Is there a gap in a four-state chain with the moves 01 ↔ 23 and 10 ↔ 32?

Each site of an infinite chain has the states |0⟩, |1⟩, |2⟩, |3⟩, and H = Σhᵢ, where hᵢ acts on 2 consecutive sites as P₁ + P₂ + 2P₃, with orthogonal projectors on
P₁: 3|01⟩ − 2|23⟩
P₂: |10⟩ − 2|32⟩
P₃: the span of |03⟩, |31⟩, |33⟩
Bound Δ, the infimum of the positive spectrum over all finite defects and domain walls between zero-energy states.

All bounds are rounded outwards (lower ones down, upper ones up). The percentage width comes from the printed bounds.

The moves conserve the counts N(1) + N(2) and N(1) + N(3). Up to period 3, the repeating patterns on which no term acts are 0, 1, 2, 02, 12, 002, 022, 112 and 122.

Upper bounds. H maps a finite defect in such patterns only to other shapes and positions of it, and any positive level among these is at least Δ. A search of thousands of defects for low levels gave these examples:
- …000 111… and …000 23 111… form a closed class, which stays in place. On it 13H = [[9,−6], [−6,30]]. Here the lowest level is (39 − 3√65)/26 ≤ 0.5698.
- …000 1 000…, …000 23 000… and …000 32 000… form a closed class, which stays in place. On it 65H = [[58,−30,−26], [−30,20,0], [−26,0,182]]. Here the lowest level is at most 0.03965, a root of 65x³ − 260x² + 212x − 8.
- …000 12121 000… belongs to a closed class of 21 shapes, which stays in place. Here the lowest level is at most 0.03854.
- …1212 3 000… reaches more than 1000 shapes. Keeping 3, 10, 40, 200, 1000 of them, always adding the narrowest neighbour (widths up to 3, 5, 10, 21, 46), and minimizing ⟨H²⟩/⟨H⟩, which ignores zero modes, gives Δ ≤ 0.515, 0.0692, 0.03878, 0.03846, 0.03846.

On 3 sites, h₁+h₂ splits the strings on which it acts into connected classes:
001 023 (and 4 more with this spectrum): [[9,−6], [−6,4]]/13, eigenvalues 0, 1
003 (and 9 more with this spectrum): 2
010 032 230: [[58,−26,−30], [−26,182,0], [−30,0,20]]/65, characteristic polynomial 65x³ − 260x² + 212x − 8, eigenvalues 0.0396, 1.08, 2.88
011 231 (and 1 more with this spectrum): [[9,−6], [−6,30]]/13, characteristic polynomial 13x² − 39x + 18, eigenvalues (39 − 3√65)/26, (39 + 3√65)/26
012 210 232: [[45,0,−30], [0,13,−26], [−30,−26,72]]/65, characteristic polynomial x(65x² − 130x + 49), eigenvalues 0, (65 − 4√65)/65, (65 + 4√65)/65
031 (and 3 more with this spectrum): 4
101 123 321: [[58,−30,−26], [−30,20,0], [−26,0,52]]/65, characteristic polynomial x(65x² − 130x + 56), eigenvalues 0, (65 − 3√65)/65, (65 + 3√65)/65
103 301 323: [[143,0,−26], [0,45,−30], [−26,−30,72]]/65, characteristic polynomial 65x³ − 260x² + 283x − 72, eigenvalues 0.367, 1.29, 2.34
310 332: [[11,−2], [−2,14]]/5, eigenvalues 2, 3

Lower bounds. Let εₘ be the least nonzero level of m consecutive terms with open ends. Terms more than 1 apart commute, so their products are ≥ 0, and ‖h‖ ≤ 2. Squaring the block and adding its translates, as Knabe did, then gives Δ ≥ (mεₘ − 2)/(m − 1), which no length below makes positive. More flexibly, a semidefinite program makes Σᵢⱼhᵢhⱼ/(m − |i − j|) − γΣhᵢ/m + Y⊗1 − 1⊗Y ≥ 0 on the block, where Y acts on the excited states of m − 1 terms, within each class of strings that they connect. Over all translates Y cancels and only distant products are missing, so H² ≥ γH and Δ ≥ γ.
m | largest matrix | εₘ ≥ | in the class of | unknowns in Y | γ | seconds
2 | 3 | 0.0396 | 010 | 5 | fails (≈ −0.74) | 0.03
3 | 6 | 0.0396 | 0010 | 46 | 0.00543 | 0.4
4 | 10 | 0.0389 | 01012 | 290 | 0.0356 | 2
5 | 20 | 0.0386 | 101012 | 1637 | 0.03821 | 9.5

What mattered at m = 5. Each version of that inequality is limited by a worst block state (uncertified), whose products at distance 0, 1, … add up to about the best γ, in units of its energy. With Y = 0 it has 10, 24, 21, 26, 19% of its energy on successive terms (averaged over degenerate states), whereas Y forces equal shares.
version | % of its energy in the leading parts of h | products by distance | γ
Y = 0 | P₂: 62, P₃: 30, P₁: 8 | 1.300, −1.571, ≈0, ≈0, ≈0 | none
no products beyond distance 1 | P₂: 63, P₃: 27, P₁: 10 | 1.271, −1.392 | none
full | P₂: 61, P₃: 30, P₁: 9 | 1.2967, −1.3405, 0.0783, 0.0037, 0.0001 | 0.03821

So 0.03821 ≤ Δ ≤ 0.03846, a width of 0.65% of the upper bound.